Delsarte–Yudin bounds for 62 particles on the sphere S³ with the image-screened repulsion 1/r − 1/√(r² + 0.64)

N = 62 classical particles lie on the unit sphere in ℝ⁴, and r is the chord between two. The energy E sums 1/r − 1/√(r² + 0.64) over all 1891 pairs, and E₀ is its minimum.

Bounds are rounded outwards (lower ones down, upper ones up). Gaps come from the printed bounds, and shares of the gap are rounded so that they add up.

Write 1/r − 1/√(r² + 0.64) as f(t), with t = x·y = 1 − r²/2. The zonal polynomials of S³ are P₁ = t, P₂ = (4t² − 1)/3, P₃ = 2t³ − t, P₄ = (16t⁴ − 12t² + 1)/5, P₅ = (16t⁵ − 16t³ + 3t)/3, P₆ = (64t⁶ − 80t⁴ + 24t² − 1)/7, P₇ = 16t⁷ − 24t⁵ + 10t³ − t, … By the addition theorem, each structure factor S_k = 1 + (1/31) Σ_pairs P_k(t) is a sum of squares. For h = Σ c_k P_k,
E = 1922 c₀ − 31 h(1) + Σ_pairs (f − h) + 31 Σ_(k≥1) c_k S_k,
so E₀ ≥ 1922 c₀ − 31 h(1) if h ≤ f and c₁, c₂, … ≥ 0.

Where should h touch f? The uniform moments are ⟨t^j⟩ = 0, 1/4, 0, 1/8, 0, 5/64, 0, 7/128, 0, … If S₁ to S_m vanished, a particle's 61 partners would have Σ t^j = 62⟨t^j⟩ − 1 = −1, 29/2, −1, 27/4, −1, 123/32, −1, 153/64, −1, … up to j = m. Rule m, the Gauss or Radau quadrature for these sums, puts w partners at each root t of a polynomial. As f's derivatives are nonnegative, its Hermite interpolant there is an h ≤ f. Each has c_k ≥ 0, and proves E₀ ≥ 31 Σ w f. The last column is the rule's own 1 + Σ w P_(m+1)(t), which no real configuration can make negative. All entries are calculated from the unrounded t and w.
m | polynomial | t (w) | f(t) | lower bound | S_(m+1)
1 | 61t + 1 | −0.016 (61) | 0.08971 | 169 | −19
2 | (t + 1)(40t − 9) | −1 (12.02), 9/40 (48.98) | 0.03576, 0.1275 | 206.8 | −21
3 | 38t² + 2t − 9 | −0.514 (29.88), 0.461 (31.12) | 0.05255, 0.2002 | 241.8 | −10
4 | (t + 1)(54t² − 14t − 9) | −1 (4.2), −0.299 (33.25), 0.558 (23.54) | 0.03576, 0.06471, 0.2535 | 256.3 | −11
5 | 48t³ + 6t² − 22t − 1 | −0.721 (14.49), −0.045 (29.68), 0.641 (16.83) | 0.04406, 0.08648, 0.3219 | 267.27 | −5.9
6 | (t + 1)(336t³ − 66t² − 126t + 11) | −1 (1.87), −0.567 (18.94), 0.085 (26.38), 0.678 (13.81) | 0.03576, 0.05012, 0.1030, 0.3638 | 271.42 | −5.1
7 | 256t⁴ + 80t³ − 162t² − 30t + 11 | −0.830 (7.27), −0.379 (19.85), 0.194 (22.12), 0.702 (11.77) | 0.04047, 0.05964, 0.1213, 0.3962 | 273.502 | −1.5
8 | (t + 1)(880t⁴ + 128t³ − 528t² − 48t + 33) | −1 (0.71), −0.757 (9.04), −0.317 (19.16), 0.221 (20.72), 0.707 (11.37) | 0.03576, 0.04283, 0.06350, 0.1267, 0.4026 | 273.794 | 2.7
At m = 9, 112t⁵ + 240t⁴ − 16t³ − 144t² − 15t + 9 has a root outside (−1, 1). Rule 8 has S₁₀ = 7.2, S₁₁ = −2.5, S₁₂ = −1.4, S₁₃ = 1.1, S₁₄ = 1.3.

For an explicit h of degree 7, round the nodes to −0.8, −0.8, −0.4, −0.4, 0.2, 0.2, 0.7, 0.7 (doubled where h is tangent). Calculated unrounded and shown to 6 decimals, f's divided differences are
order 0: 0.041403, 0.041403, 0.05845, 0.05845, 0.122416, 0.122416, 0.392968, 0.392968
order 1: 0.031863, 0.042618, 0.0567, 0.10661, 0.195823, 0.541103, 1.427442
order 2: 0.026886, 0.035206, 0.083183, 0.148689, 0.69056, 1.772678
order 3: 0.020799, 0.047977, 0.109177, 0.49261, 2.164237
order 4: 0.027178, 0.0612, 0.348575, 1.519661
order 5: 0.034021, 0.191584, 1.064623
order 6: 0.105042, 0.582026
order 7: 0.31799
h = 0.041403 + 0.031863(t + 0.8) + 0.026886(t + 0.8)² + 0.020799(t + 0.8)²(t + 0.4) + 0.027178(t + 0.8)²(t + 0.4)² + 0.034021(t + 0.8)²(t + 0.4)²(t − 0.2) + 0.105042(t + 0.8)²(t + 0.4)²(t − 0.2)² + 0.31799(t + 0.8)²(t + 0.4)²(t − 0.2)²(t − 0.7)
= 0.09103 + 0.123141t + 0.148028t² + 0.098032t³ − 0.024158t⁴ + 0.167787t⁵ + 0.518428t⁶ + 0.31799t⁷
= 0.16552 + 0.294151 P₁ + 0.316144 P₂ + 0.27203 P₃ + 0.194962 P₄ + 0.120895 P₅ + 0.056703 P₆ + 0.019874 P₇.
Here f − h = (t + 0.8)²(t + 0.4)²(t − 0.2)²(t − 0.7)² f⁽⁸⁾(ξ)/40320 ≥ 0, h(1) = 1.44028 and E₀ ≥ 273.48.

Rule 8 violates S₁₁ ≥ 0. Linear programs go further, with h ≤ f proved in interval arithmetic.
degree | k > 8 held at S_k ≈ 0 | nearest shells t (w) with w ≥ 0.01, uncertified | lower bound | next S_k ≤ −0.002 (k ≤ 26) | seconds
11 | 11 | −0.298 (18.45), 0.226 (20.41), 0.707 (11.32) | 273.820 | S₁₂ = −3.6 | 0.06
12 | 11, 12 | −0.194 (12.62), 0.241 (19.12), 0.708 (11.19) | 273.879 | S₁₃ = −2.5 | 0.07
13 | 11, 12, 13 | −0.048 (9.37), 0.263 (16.72), 0.71 (11.06) | 273.928 | S₁₄ = −1.2 | 0.07
14 | 11, 12, 13, 14 | 0.02 (9.7), 0.278 (14.84), 0.71 (11) | 273.947 | S₁₈ = −0.21 | 0.08
26 | 11, 12, 13, 14, 18, 22 | 0.025 (9.64), 0.279 (14.71), 0.71 (10.99) | 273.948 | – | 0.09

The best of 1000 numerical descents has, numerically, 11 kinds of site, with t from −0.945 to 0.763. Its verified energy gives 273.948 ≤ E₀ ≤ 274.385. Random positions average 359.43, so the correlation energy (the amount that the upper bound saves) is 85.05. Relative to the correlation energy, the gap is 124% at degree 1, 79% at 2, 38% at 3, 21% at 4, 8.4% at 5, 3.5% at 6, 1.0% at 7, 0.69% at 8, 0.66% at 11, 0.59% at 12, 0.54% at 13, 0.51% at 14 and 0.51% at 26.

Of the remaining gap of 0.437, Σ (f − h) supplies 42.2% (all shares are uncertified, and from unrounded values). Here the trial's pairs are assigned to the relaxed optimum's nearest shell in t:
r | partners, relaxed | partners, trial | share of gap
0.761 | 11.0 | 10.87 | 32.7%
1.201 | 14.7 | 15.32 | 8.7%
1.396 | 9.64 | 8.87 | 0.2%
1.614 | 3.38 | 6.84 | under 0.1%
1.660 | 12.6 | 9.52 | under 0.1%
1.828 | 5.33 | 4.35 | 0.1%
1.930 | 4.25 | 4.9 | 0.2%
2.000 | 0.15 | 0.32 | 0.3%
The S_k supply 57.8%, with 21.9% from those that the next table leaves out. Forbidding P_k at degree 26 adds the last column to the relative gap. A 0 means zero within the solvers' tolerance.
k | c_k | relaxed S_k | trial S_k | share of gap | loss
1 | 0.300 | 0 | 2.5×10⁻⁸ | under 0.1% | 212%
2 | 0.327 | 0 | 6.2×10⁻⁵ | 0.1% | 108%
6 | 0.0736 | 0 | 0.018 | 9.6% | 7.3%
7 | 0.0308 | 0 | 0.045 | 9.9% | 2.4%
8 | 0.00781 | 0 | 0.24 | 13.5% | 0.081%
9 | 0 | 4.1 | 4.2 | 0% | 0
10 | 0 | 3.4 | 2.3 | 0% | 0
11 | 0.00194 | 0 | 0.21 | 2.8% | 0.092%

No slack term can exceed the gap, so a ground state has every r ≥ 0.37 (by interval bounds on the last f − h; the trial's least is 0.689) and S₁ ≤ 0.437/(31c₁) ≤ 0.047, or |Σx| ≤ 1.8.